Local energies of the spin-1 XXZ ladder with unequal legs

Each cell n ∈ ℤ has spins aₙ and bₙ of length 1 (ħ = 1), and

H = Σₙ [aˣₙaˣₙ₊₁ + aʸₙaʸₙ₊₁ + 2 aᶻₙaᶻₙ₊₁ + 0.75 (bˣₙbˣₙ₊₁ + bʸₙbʸₙ₊₁) + 1.5 bᶻₙbᶻₙ₊₁ + 0.5 (aˣₙbˣₙ + aʸₙbʸₙ) + aᶻₙbᶻₙ].

Bound the ground-state energy per cell, e, by Barta's inequality with Jastrow functions.

Bounds are rounded outwards (lower ones down, upper ones and ⟨H⟩ up). Gaps come from the printed bounds.

Turning a₁, b₂, a₃, b₄, … by π about z leaves no positive off-diagonal element. The ground state is then nonnegative, so for any ψ > 0, e is an average of the local energy Hψ/ψ per cell over configurations, and at least its minimum. For spins of length s and z component m, put ψ = φ Π √binomial(2s, s + m). A step from m to m ± 1 then contributes s ∓ m in place of a square root. A pattern lists the sites in the order a₁, b₁, a₂, … and repeats. In patterns, +, 0 and − are m = 1, 0 and −1.

For φ = 1 the local energy is 4.5 on ++, 0.75 on +0, 1.5 on +−, 0 on 0+, −6 on ++−−, −5.25 on +0−0 and −9 on +−−+, and a search of all patterns finds nothing lower than −9.

For φ = Πₙ u^((aᶻₙ)² + (bᶻₙ)²), lowering aᶻₙ and raising aᶻₙ₊₁ multiplies φ by u^(−2aᶻₙ + 2aᶻₙ₊₁ + 2); lowering bᶻₙ and raising bᶻₙ₊₁, by u^(−2bᶻₙ + 2bᶻₙ₊₁ + 2); lowering aᶻₙ and raising bᶻₙ, by u^(−2aᶻₙ + 2bᶻₙ + 2) (with the values before the move).

pattern | local energy | at u = 5/3
++ | 4.5 | 4.5000
+0 | 1.5 − 0.75u² | −0.5833
+− | 2.5 − u⁻² | 2.1400
0+ | 1 − u² | −1.7778
00 | −2.25u² | −6.2500
+−−+ | −4.5 − 4.5u⁻² | −6.1200
0+0− | −2 − 1.5u⁻² − u² | −5.3178

Each piece of the local energy depends on at most three consecutive spins, so a configuration is a path through overlapping words, and the lowest is a cycle. The table shows a few, including the lowest from a search of them all, the pattern 00, so e ≥ −6.25.

For φ = Πₙ u^((aᶻₙ)²) v^(aᶻₙbᶻₙ) w^((bᶻₙ)²) t^(bᶻₙaᶻₙ₊₁), lowering aᶻₙ and raising aᶻₙ₊₁ multiplies φ by u^(−2aᶻₙ + 2aᶻₙ₊₁ + 2) v^(−bᶻₙ + bᶻₙ₊₁) t^(−bᶻₙ₋₁ + bᶻₙ); lowering bᶻₙ and raising bᶻₙ₊₁, by v^(−aᶻₙ + aᶻₙ₊₁) w^(−2bᶻₙ + 2bᶻₙ₊₁ + 2) t^(−aᶻₙ₊₁ + aᶻₙ₊₂); lowering aᶻₙ and raising bᶻₙ, by u^(−2aᶻₙ + 1) v^(aᶻₙ − bᶻₙ − 1) w^(2bᶻₙ + 1) t^(−bᶻₙ₋₁ + aᶻₙ₊₁).

pattern | local energy | at u = 14/9, v = 4/3, w = 14/9, t = 15/8
++ | 4.5 | 4.5000
+0 | 2 − 0.5u⁻¹wt − 0.75w² | −0.7523
+− | 2.5 − u⁻¹vw⁻¹t² | 0.5628
0+ | 1.5 − 0.5uw⁻¹t − u² | −1.8573
++−− | −2.5 − 2u⁻²v⁻²t² − 1.5v⁻²w⁻²t² | −5.3604
+0−0 | −2 − 2u⁻² − 0.5u⁻¹wt⁻¹ − 0.375(v⁻²w²t² + v²w²t⁻²) | −5.3465
+−−+ | −4.5 − 2u⁻²v²t⁻² − u⁻¹vw⁻¹t⁻² − 1.5v²w⁻²t⁻² | −5.3882
0+0− | −1.5 − 1.5w⁻² − 0.5(uw⁻¹t⁻¹ + u²v⁻²t² + u²v²t⁻²) | −5.3910
+0−+0− | −1.5 − (2/3)u⁻²vt − (1/6)(u⁻¹w + uw⁻¹) − (1/3)u⁻¹vw⁻¹ − (7/12)(v⁻¹t² + v²t⁻¹) − 0.5vw⁻²t | −5.3135

With words of five spins, the search finds no cycle below the pattern 0+0−, so e ≥ −5.3910.

A matrix-product state of bond dimension 32 gives e ≤ −4.7494. Each row below optimizes one factor for every product of z components of its type and of even degree. Distances count places in the order above. The factors printed above were simplified, so a row of the same type can do better. A gap is the distance to −4.7494 as a fraction of |e| ≈ 4.7494.

products | factors | e ≥ | gap | some lowest patterns | ⟨H⟩ in ψ | time
one site | 2 | −6.148 | 29% | 00, +−−+ | −1.765 | 0.02 s
pairs, distance ≤ 1 | 4 | −5.379 | 13% | ++−−, +0−0, +−−+ | 0.355 | 0.05 s
pairs, distance ≤ 2 | 6 | −4.799 | 1.0% | +−, +−−+, +0−+0−00 | −4.002 | 0.09 s
pairs, distance ≤ 3 | 8 | −4.792 | 0.90% | +0−0, +−−+, 0+0− | −3.989 | 0.4 s
degree ≤ 4, distance ≤ 1 | 6 | −5.359 | 13% | 00, ++−−, +0−0 | 0.575 | 0.03 s
degree ≤ 4, distance ≤ 2 | 16 | −4.788 | 0.81% | −+, +−−+, ++0+−−0− | −4.072 | 0.4 s

So local energies and that state give −4.788 ≤ e ≤ −4.7494. The lower bound comes from the optimized factors of the row “degree ≤ 4, distance ≤ 2”, by a separate certificate that is not printed. For comparison, locally translation-invariant density matrices on six spins give e ≥ −4.7578 (2 s), a gap of 0.0084, which is 4.6 times narrower than the 0.0386 of local energies. Altogether, with those density matrices, −4.7578 ≤ e ≤ −4.7494.